Li²⁺ in a spherical cavity with a screening cloud and a Neumann wall: Temple and Lehmann bounds

In atomic units, H = −½∇² − 3/r + 3 − (4/9)r² acts in the 3D continuum region r < 1.5, with ∂ψ/∂r = 0 at r = 1.5. The terms after the first two are the potential of a uniform cloud of charge −3 that fills the ball. Enclose E, the lowest level with ℓ = 3. Levels are counted within that sector.

Bounds, including intermediate ones, are rounded outwards (lower ones down, upper ones up). Gaps come from the printed numbers.

If E < ρ ≤ E₂, the second level, then (H − E)(H − ρ) ≥ 0. That gives Temple's E ≥ ⟨H⟩ − variance/(ρ − ⟨H⟩) whenever ⟨H⟩ < ρ. A polynomial with one node whose local energy Hψ/ψ is proved to exceed 15.5 shows that E₂ does too. Rounding down, take ρ = 15.

Put r = 1.5x and write the radial function as r³ f(x). On 0 < x < 1,
  Hf = [−2x f″ − 16f′ − (18 − 27x + 9x³)f]/(9x).
The measure is x⁸ dx, and f needs f′(1) = −3f(1). The first three basis functions are
  f₁ = 4 − 3x,  Hf₁ = −(8/3)/x + 18 − 9x − 4x² + 3x³
  f₂ = 5x − 4x²,  Hf₂ = −(80/9)/x + 6 + 23x − 12x² − 5x³ + 4x⁴
  f₃ = 6x² − 5x³,  Hf₃ = −24 + (64/3)x + 28x² − 15x³ − 6x⁴ + 5x⁵
i, j | ⟨fᵢ, fⱼ⟩ | ⟨fᵢ, Hfⱼ⟩ | ⟨Hfᵢ, Hfⱼ⟩
1, 1 | 97/495 | 101/117 | 34805/9009
1, 2 | 2/11 | 109409/135135 | 52403/13860
2, 2 | 73/429 | 317453/405405 | 56641829/13783770
1, 3 | 145/858 | 11411/15015 | 203977549/55135080
2, 3 | 29/182 | 135983/180180 | ≈4.38020847
3, 3 | 41/273 | 253399/340340 | 32322397/6466460

Alone, f₁ has ⟨H⟩ = 5555/1261 ≈ 4.4052 and variance 0.3090. Subtracting 0.3090/10.59 ≈ 0.0292 gives E ≥ 4.3760.
The 2×2 secular equation ε² − 20.6419ε + 71.2643 ≈ 0 has roots 4.3832 and 16.259 (rounded up), so E ≤ 4.3832. Lehmann's vector, which maximizes the Temple bound, is near
  f = 17f₁ − 6f₂ = 68 − 81x + 24x²,
  Hf = 8/x + 270 − 291x + 4x² + 81x³ − 24x⁴,
with ⟨H⟩ ≈ 4.3831859 and variance 7.132e-4. Subtracting 7.132e-4/10.62 ≈ 0.0000672 gives E ≥ 4.3831187.
The 3×3 secular equation ε³ − 53.6237ε² + 739.350ε − 2294.66 ≈ 0 has roots 4.3832, 15.530 and 33.711 (rounded up), so E ≤ 4.3832. Lehmann's vector is near
  f = 139f₁ − 43f₂ − 3f₃ = 556 − 632x + 154x² + 15x³,
  Hf = (104/9)/x + 2316 − 2304x − 124x² + 677x³ − 154x⁴ − 15x⁵,
with ⟨H⟩ ≈ 4.3831223180 and variance 3.223e-6. Subtracting 3.223e-6/10.62 ≈ 0.0000003035 gives E ≥ 4.383122014.

The gap is given relative to Δ = E₂ − E ≈ 11.1:
functions | Ritz upper | Temple with Ritz's vector | Lehmann lower | gap/Δ | seconds
1 | 4.406 | 4.376 | 4.376 | 0.0027 | 0.001
2 | 4.3831284 | 4.3831083 | 4.3831193 | 8.2e-7 | 0.003
3 | 4.383122065 | 4.383122011 | 4.383122020 | 4.1e-9 | 0.003

The sector's lowest level of H + g/r is concave in g, with slope ⟨1/r⟩. Local-energy bounds put it above 4.463669 at g = 0.1, above 4.302537 at g = −0.1 and below 4.383123 at g = 0. The two chords give 0.80546 ≤ ⟨1/r⟩ ≤ 0.80586.